Stability against breakup of charges (+2, +1, −1, −1, −2) of masses (∞, 10, 5, 3, 1)

Five point charges move in continuous three-dimensional space, with H = Σ pᵢ²/2mᵢ + Σᵢ<ⱼ qᵢqⱼ/rᵢⱼ and ħ = 1. Particles 1 to 5 have charges +2, +1, −1, −1, −2 and masses ∞, 10, 5, 3, 1. E is the bottom of the spectrum. Labels such as 13 name groups of particles. Is there a bound state, and by how much?

All bounds are rounded outwards (lower ones down, upper ones up). Percentages come from the printed numbers and, except the first trial function's, are rounded down.

By the HVZ theorem the continuum starts at the lowest breakup into two fragments. A trial energy proves binding only against lower bounds on those. A fragment with no attraction counts as 0, and a pair with attraction −g/r and ν = 1/mᵢ + 1/mⱼ has −g²/(2ν). Triples are bounded below by a verified local energy (Barta) or by their pairs, and quadruples by a splitting into triples. Upper bounds come from Gaussians or from their own breakups. Rounded outwards:
13: g = 2, ν = 0.2, energy −10
14: g = 2, ν = 1/3, energy −6
15: g = 4, ν = 1, energy −8
23: g = 1, ν = 0.3, energy [−1.6667, −1.6666]
24: g = 1, ν = 13/30, energy [−1.1539, −1.1538]
25: g = 2, ν = 1.1, energy [−1.8182, −1.8181]
123: [−10.0116, −10.0000], not shown to be below its pair 13
124: [−6.0120, −6.0000], not shown to be below its pair 14
125: [−8.0164, −8.0000], not shown to be below its pair 15
134: [−12.0664, −12.0426], at least 20% below its pair 13
135: [−12.4140, −12.3854], at least 23% below its pair 13
145: [−9.0735, −9.0135], at least 12% below its pair 15
234: [−1.6697, −1.6666], not shown to be below its pair 23
235: [−1.8257, −1.8181], not shown to be below its pair 25
245: [−1.8222, −1.8181], not shown to be below its pair 25
1234: [−12.2532, −12.0427]
1235: [−14.3241, −13.6953]
1245: [−11.3377, −10.3433]
1345: [−12.7661, −12.3854]
2345: [−2.3307, −1.8181]

The breakups are:
fragments | their charges | energy
134 + 25 | 0, −1 | [−13.8846, −13.8607]
1235 + 4 | 0, −1 | [−14.3241, −13.6953]
135 + 24 | −1, 0 | [−13.5679, −13.5392]
1345 + 2 | −2, +1 | [−12.7661, −12.3854]
1234 + 5 | +1, −2 | [−12.2532, −12.0427]
245 + 13 | −2, +1 | [−11.8222, −11.8181]
145 + 23 | −1, 0 | [−10.7402, −10.6801]
1245 + 3 | 0, −1 | [−11.3377, −10.3433]
123 + 45 | +2, −3 | [−10.0116, −10.0000]
234 + 15 | −1, 0 | [−9.6697, −9.6666]
125 + 34 | +1, −2 | [−8.0164, −8.0000]
235 + 14 | −2, +1 | [−7.8257, −7.8181]
124 + 35 | +2, −3 | [−6.0120, −6.0000]
2345 + 1 | −3, +2 | [−2.3307, −1.8181]
345 + 12 | −4, +3 | 0
The threshold is in [−14.3241, −13.8607].

A first trial function is exp(−Σ aᵢⱼrᵢⱼ²), with a₁₃ = 27, a₁₄ = 3.4, a₁₅ = 0.031, a₂₃ = 0.032, a₂₄ = 0.010, a₂₅ = 0.92 and the rest zero. Its kinetic energy is (3/2)Σaν ≈ (3/2)(27 × 0.2 + 3.4 × 1/3 + 0.031 × 1 + 0.032 × 0.3 + 0.010 × 13/30 + 0.92 × 1.1) ≈ 11.39. Each ⟨1/r⟩ is √(8/(πΩ)), where Ω is the pair's resistance in a network of conductances aᵢⱼ: Ω₁₂ = 13.90, Ω₁₃ = 0.03701, Ω₁₄ = 0.2934, Ω₁₅ = 14.06, Ω₂₃ = 13.91, Ω₂₄ = 14.12, Ω₂₅ = 1.066, Ω₃₄ = 0.3303, Ω₃₅ = 14.07, Ω₄₅ = 14.28. The potential energy is 2 × 0.4280 − 2 × 8.295 − 2 × 2.946 − 4 × 0.4256 − 0.4279 − 0.4247 − 2 × 1.546 + 2.777 + 2 × 0.4254 + 2 × 0.4223 ≈ −22.80. The total, about −11.41, is 20% short of −14.3241.

Sums of such Gaussians, with every aᵢⱼ locally optimized as a random search adds terms, under a growing cap on their widths, give in ball arithmetic the upper bounds U. Margins are relative, and rounded down.
Gaussians | U | margin below −14.3241 | below −13.8607 (no proof) | seconds
1 | −11.45 | −20.1% | −17.4% | 0.09
4 | −13.30 | −7.15% | −4.05% | 0.4
12 | −13.74 | −4.08% | −0.871% | 1.4
35 | −13.8519 | −3.30% | −0.0635% | 3.2
100 | −13.8605 | −3.24% | −0.00145% | 7.3
300 | −14.2081 | −0.810% | 2.50% | 30

The best U is 0.35 below the fragments' own upper bound, but two upper bounds prove nothing. Binding stays unproved until 1235 + 4 can be shown to lie above −14.2081. A separate splitting of H into triples gives E ≥ −17.880, so the binding energy is at most 4.02.

In the last trial state (⟨1/r⟩ is rounded so as to raise the energy, and ⟨r⟩ is uncertified):
pairs | qᵢqⱼ | ⟨1/r⟩ | ⟨r⟩ | ⟨r⟩ of the pair alone
12 | +2 | 1.8008 | 0.660 | –
13 | −2 | 9.3432 | 0.165 | 0.150
14 | −2 | 3.2953 | 0.519 | 0.250
15 | −4 | 2.0550 | 0.755 | 0.375
23 | −1 | 1.8344 | 0.678 | 0.450
24 | −1 | 1.8613 | 0.757 | 0.650
25 | −2 | 1.9116 | 0.755 | 0.825
34 | +1 | 2.6544 | 0.562 | –
35 | +2 | 1.8292 | 0.787 | –
45 | +2 | 1.3428 | 0.980 | –